Sharing the kinetic energy among the terms of the potential 10√r + r⁴ in four dimensions

In the continuum in four dimensions, H = −∇² + V(r) (ħ = 1, mass ½), with V(r) = 10√r + r⁴. Bound the lowest level E for ℓ = 0, ℓ = 2 and ℓ = 4 by splitting H into two one-term problems. Errors, in brackets, are relative to the kinetic energy.

Bounds are rounded outwards (lower ones down, upper ones up), and the scaled levels ε are rounded down. Errors come from the printed numbers.

Give each term a share x of T = −∇². The lowest level of a sum is at least the sum of the lowest levels, which by scaling are 10^(4/5) x^(1/5) ε for 10√r and x^(2/3) ε for r⁴. Each ε is the level for coefficients of unit size. It depends on λ, where the centrifugal term is (λ² − ¼)/r². Validated node counts bound ε from below. The best shares make ⟨T⟩ equal in the pieces' own ground states. Next, λ²/r² can have its own shares y, so that a piece's kinetic part is proportional to x(−d²/dr² − 1/(4r²)) + yλ²/r², and its own λ is λ√(y/x). The best y make the pieces agree on ⟨1/r²⟩ too. Moments are uncertified, as is a piece's slack, which is its energy in the true state minus its lowest level. Errors are measured from the middle of the true level's interval.

For ℓ = 0, λ = 1, and the true level has 14.93010 < E < 14.93011, ⟨T⟩ ≈ 4.58 and ⟨1/r²⟩ ≈ 2.31. With ε = 2.08626 and 5.39422, equal shares give 11.4594 + 3.3981, or E ≥ 14.857 (1.6%), and ⟨T⟩ ≈ 4.58 and 4.53. Shares 0.505 and 0.495 give 11.4822 + 3.3755, or E ≥ 14.857 (1.6%), with ⟨T⟩ ≈ 4.55 and 4.55, and ⟨1/r²⟩ ≈ 2.52 and 2.09. With both kinds of share:
term | x | y | own λ | ε | level | ⟨1/r²⟩ | share of slack
10√r | 0.41 | 0.593 | 1.2026 | 2.17686 | 11.4918 | 2.32 | 63%
r⁴ | 0.59 | 0.407 | 0.83056 | 4.83961 | 3.4044 | 2.32 | 37%
This sums to E ≥ 14.896 (0.74%), so y removes 53% of the error. The radial function exp(−½(r/b)²) has ⟨H⟩ ≈ 2/b² + 11.33003√b + 6b⁴. At b = 0.66 that is 4.59137 + 9.20456 + 1.13848, so E ≤ 14.9345 (0.096%).

For ℓ = 2, λ = 3, and the true level has 24.14070 < E < 24.14071, ⟨T⟩ ≈ 9.61 and ⟨1/r²⟩ ≈ 0.784. With ε = 2.81186 and 12.8431, equal shares give 15.445 + 8.091, or E ≥ 23.53 (6.4%), and ⟨T⟩ ≈ 6.18 and 10.8. Shares 0.289 and 0.711 give 13.8412 + 10.2310, or E ≥ 24.072 (0.71%), with ⟨T⟩ ≈ 9.58 and 9.59, and ⟨1/r²⟩ ≈ 0.840 and 0.762. With both kinds of share:
term | x | y | own λ | ε | level | ⟨1/r²⟩
10√r | 0.18 | 0.328 | 4.0497 | 3.10017 | 13.8816 | 0.786
r⁴ | 0.82 | 0.672 | 2.7158 | 11.6958 | 10.2464 | 0.785
This sums to E ≥ 24.128 (0.13%), so y removes 82% of the error. The radial function r² exp(−½(r/b)^2.2) has ⟨H⟩ ≈ 5.012251/b² + 13.0828√b + 12.558004b⁴. At b = 0.722 that is 9.615202 + 11.116531 + 3.412474, so E ≤ 24.1443 (0.037%).

For ℓ = 4, λ = 5, and the true level has 33.89461 < E < 33.89462, ⟨T⟩ ≈ 15.5 and ⟨1/r²⟩ ≈ 0.505. With ε = 3.33036 and 21.59, equal shares give 18.29 + 13.60, or E ≥ 31.8 (14%), and ⟨T⟩ ≈ 7.32 and 18.1. Shares 0.196 and 0.804 give 15.1685 + 18.6677, or E ≥ 33.836 (0.38%), with ⟨T⟩ ≈ 15.5 and 15.5, and ⟨1/r²⟩ ≈ 0.534 and 0.499. With both kinds of share:
term | x | y | own λ | ε | level | ⟨1/r²⟩
10√r | 0.11 | 0.216 | 7.0065 | 3.75093 | 15.22010 | 0.506
r⁴ | 0.89 | 0.784 | 4.6928 | 20.1763 | 18.66816 | 0.505
This sums to E ≥ 33.8882 (0.041%), so y removes 89% of the error. The radial function r⁴ exp(−½(r/b)^2.3) has ⟨H⟩ ≈ 8.67612/b² + 14.08534√b + 19.8331b⁴. At b = 0.748 that is 15.50681 + 12.18199 + 6.20865, so E ≤ 33.8975 (0.019%).